Consistent marginals for a spin-(½, 1, ½) Heisenberg strip with three sites, one square and three pentagons per cell

Each cell n ∈ ℤ has spins aₙ, bₙ and cₙ of lengths ½, 1 and ½ (ħ = 1), and

H = Σₙ [aₙ·bₙ + bₙ·cₙ₊₁ + aₙ·cₙ + cₙ·aₙ₊₁ + cₙ·aₙ₊₂].

Bound the ground-state energy per cell, e, by requiring a cluster's density matrix to look translation invariant.

Gaps and percentages come from the printed, rounded numbers, unless stated otherwise.

On the consecutive sites b₁, c₁, a₂, b₂, c₂, a₃ (written b₁…a₃), sharing each term equally among its copies gives

K = a₂·b₂ + b₁·c₂ + a₂·c₂ + (1/2) (c₁·a₂ + c₂·a₃) + c₁·a₃,

whose translates add up to H. The lowest sectors of K begin at −2.982 for total spin 0 (6 multiplets), −2.875 for 1 (13) and −2.091 for 2 (11). So e ≥ −2.982 (bounds are verified and rounded outwards). Averaged over translations, the true state has the same reduced density matrix (marginal) on b₁c₁a₂ and b₂c₂a₃, and minimizing ⟨K⟩ under that condition raises the bound to −2.802. To see what matters, each row below requires one more operator to have the same mean on all its copies in the cluster. Each was picked for its gain and simplicity, from up to 13 tried at that step.

operator | copies' means in the previous optimal density matrix | e ≥ | part of the full gain so far
bₙ·cₙ | −0.26, 0.46 | −2.828 | 86%
bₙ·aₙ₊₁ | 0.08, −0.19 | −2.802 | 100%

The multipliers of these conditions add terms that cancel between translates. Rounded, they give the certificate

K′ = a₂·b₂ + b₁·c₂ + a₂·c₂ + 0.5 c₁·a₂ + 0.5 c₂·a₃ + c₁·a₃ − 0.25 b₁·c₁ + 0.25 b₂·c₂ + 0.25 b₁·a₂ − 0.25 b₂·a₃.

The lowest sectors of K′ begin at −2.718 for total spin 0, −2.8061 for 1 and −2.181 for 2. So e ≥ −2.807. The last row's −2.802 uses the multipliers before rounding, in a separate certificate.

On b₁…b₃, equal shares give −2.705, and equal marginals on b₁…b₂ and b₂…b₃ give −2.372.

operator | copies' means in the previous optimal density matrix | e ≥ | part of the full gain so far | lost if only this row is dropped (from unrounded values)
bₙ·aₙ₊₁ | 0.46, −0.33 | −2.538 | 50% | 26%
bₙ·cₙ | −0.52, 0.11 | −2.484 | 66% | 12%
aₙ·bₙ | −0.91, −0.63 | −2.462 | 73% | 27%
cₙ·aₙ₊₁ | −0.27, −0.10 | −2.438 | 80% | 16%
cₙ·bₙ₊₁ | −0.22, 0.16 | −2.396 | 93% | 12%
{bₙ·bₙ₊₁, bₙ₊₁·aₙ₊₁} (anticommutator) | −0.46, 0.56 | −2.388 | 95% | 4%
{cₙ·bₙ, bₙ·aₙ₊₁} (anticommutator) | −0.04, −0.16 | −2.381 | 97% | 2%

Rounded, the multipliers of these conditions give

K″ = 0.1 a₂·b₂ + 0.9 a₃·b₃ + b₁·c₂ + a₂·c₂ − 0.22 c₁·a₂ + 1.22 c₂·a₃ + c₁·a₃ + 0.32 b₁·a₂ − 0.32 b₂·a₃ − 0.14 b₁·c₁ + 0.14 b₂·c₂ − 0.14 c₁·b₂ + 0.14 c₂·b₃ − 0.02 {b₁·b₂, b₂·a₂} + 0.02 {b₂·b₃, b₃·a₃} + 0.12 {c₁·b₁, b₁·a₂} − 0.12 {c₂·b₂, b₂·a₃}.

The lowest sectors of K″ begin at −2.380 for total spin 0, −2.3873 for 1 and −2.381 for 2. So e ≥ −2.388. The last row's −2.381 uses the multipliers before rounding, and the full −2.372 uses all the conditions, in separate certificates.

Matrix-product states of bond dimension χ give e ≤ −1.676 (χ = 2), −2.093 (χ = 4), −2.154 (χ = 8), −2.195 (χ = 16) and −2.203 (χ = 32). The best product state found has −1.412, so the correlation energy is about 0.791. The table's three lower bounds impose no condition, equal means for the terms of H, and equal marginals. The gap from the third to −2.203 is given relative to the correlation energy.

best cluster tried of each length | states | no condition | terms of H | marginals | gap | time
b₁…a₃ | 144 | −2.982 | −2.982 | −2.802 | 76% | 0.2 s
b₁…b₃ | 432 | −2.705 | −2.645 | −2.372 | 21% | 0.2 s
b₁…c₃ | 864 | −2.567 | −2.495 | −2.349 | 18% | 0.2 s
b₁…a₄ | 1728 | −2.427 | −2.420 | −2.275 | 9.1% | 0.7 s
a₁…a₄ | 3456 | −2.384 | −2.344 | −2.260 | 7.2% | 3 s

Hence −2.260 ≤ e ≤ −2.203. The lower bound comes from the marginals on a₁…a₄, by a separate certificate that is not printed. On a₁…a₄, operators outside H close 60% of the gap left at −2.344.

uncertified mean | optimum on 6 spins | on 10 | trial state
aₙ·bₙ | −0.982 | −0.907 | −0.906
bₙ·cₙ₊₁ | −0.982 | −0.897 | −0.905
aₙ·cₙ | −0.054 | −0.092 | −0.103
cₙ·aₙ₊₁ | −0.040 | −0.148 | −0.146
cₙ·aₙ₊₂ | −0.743 | −0.216 | −0.143
bₙ·cₙ | −0.022 | 0.058 | 0.078
bₙ·aₙ₊₁ | −0.022 | 0.056 | 0.078

The optimum has entropy 1.58 bits on b₁…a₃ but 3.58 on b₁c₁a₂, a drop that no translation-invariant state can have. On a₁…a₄ the drop is 0.52 bits.